Torsional levels of 3-chlorobenzaldehyde

Let φ be the C(on the substituted side)–C–C–O dihedral angle of 3-chlorobenzaldehyde (SMILES O=Cc1cccc(Cl)c1). In cm⁻¹, on 2π-periodic functions,

H = −(d/dφ)F(d/dφ) + V, F = 1.61 + 0.12 cos φ + 0.16 cos 2φ,
V = 1317 + 5 cos φ − 1362 cos 2φ − 4 cos 3φ + 46 cos 4φ.

V was fitted to MP2/def2-TZVP energies along a relaxed scan (rms error 6 cm⁻¹), and F to the inverse reduced moment of inertia; the rounded numbers define H. Let E₀ < E₁ < … be the levels whose states are even in φ. Bound the ground level E₀ and the spacings above it, and find what they prove about the shape of 3-chlorobenzaldehyde. All claims are about this model, not about experiment.

Bounds, including derived ones, the tabulated min U and any figure marked "at least", are rounded outwards (lower ones down, upper ones up). Percentages come from the printed numbers.

Between 0° and 180°, V peaks at 90° (2725.0). The well at 0° has V = 2.000 and V″ = 4743.00, so its harmonic quantum is √(2·1.89000·4743.00) = 133.897 and its harmonic ground level 68.949. The well at 180° has V = 0.000 and V″ = 4681.00, so its harmonic quantum is √(2·1.65000·4681.00) = 124.287 and its harmonic ground level 62.144.

For any S(φ), Barta's inequality with exp S gives E₀ ≥ min U, where U = V − (FS′)′ − FS′². A cosine series S makes U a polynomial in cos φ, whose minimum is checked by Sturm's theorem.

S = −3 cos φ + 8.53 cos 2φ gives U ≈ 1078.90 + 66.10 cos φ − 1312.54 cos 2φ − 70.95 cos 3φ + 283.04 cos 4φ + 4.64 cos 5φ + 11.64 cos 6φ, with the minima 60.82 at 0° and 60.73 at 173°.

S = −20.3204 cos φ + 8.62629 cos 2φ + 1.93512 cos 3φ gives a U with the minima 61.72559 at 0°, 61.72560 at 169° and 61.72564 at 180°.

S = −27.27862 cos φ + 7.4624903 cos 2φ + 2.7096958 cos 3φ + 0.29205637 cos 4φ gives a U with the minima 61.783545 at 0°, 61.733436 at 165° and 61.733435 at 175°.

cosines in S | best min U found | distance to the upper bound 61.733520, relative to the zero-point energy 61.7 | time
1 | 0.0 | 100% | 60 ms
2 | 60.7 | 1.7% | 100 ms
3 | 61.7255 | 0.013% | 200 ms
4 | 61.733434 | 0.00014% | 300 ms

Excited levels need another argument. Keep cos mφ for m ≤ M. Within the omitted waves H ≥ 1.43m², and only the first 4 of them couple back, so a finite matrix bounds every level from below. That floor passes E₁ only from m ≈ √(68.40/1.43) = 6.9. The upper ends are Ritz values, and the results after this table use M = 36. Rows that would repeat the one above are left out.

M | E₀ | E₁ | time
6 | [−284, 107] | [−260, 132] | 8 ms
12 | [−109, 65] | [−67, 71] | 10 ms
18 | [61.57, 61.76] | [68.319, 68.417] | 20 ms
24 | [61.733470, 61.733544] | [68.404583, 68.404609] | 20 ms
30 | [61.733519, 61.733520] | [68.404600, 68.404601] | 30 ms

In this table Barta's bound with 4 cosines is passed at M = 24. The lowest harmonic level, 62.144, is too high by at least 0.41.

With E₁ in [68.404600, 68.404601], the spacing E₁ − E₀ is 6.6710 to 6.6711. The same truncation works in the other sector, where the bounds are subtracted before rounding. Among sin mφ, the lowest level is 123.14 to 123.15 above E₀. E₀ is about 2663.3 below the lowest peak, at 90°.

Which levels belong to the well at 0°? A Ritz vector's residual, over the certified distance to the neighbouring levels, bounds the error in any probability (Davis–Kahan), here by 3×10⁻⁶. The weights from 0° to 90°, with its symmetric images, are:

level | energy | weight
E₀ | [61.733519, 61.733520] | ≤ 0.001
E₁ | [68.404600, 68.404601] | ≥ 0.999

So E₁ is the first of these levels to lie mostly in that range, and it is below the well's rim, 2725.0. That conformer of 3-chlorobenzaldehyde is 6.6710 to 6.6711 cm⁻¹ above the ground level. Against the well at 180°, the minima alone would say 2.00, and the harmonic levels 6.81.

Gaps and ratios use the printed bounds unless stated. Intermediate decimals and uncertified values are each rounded from full precision.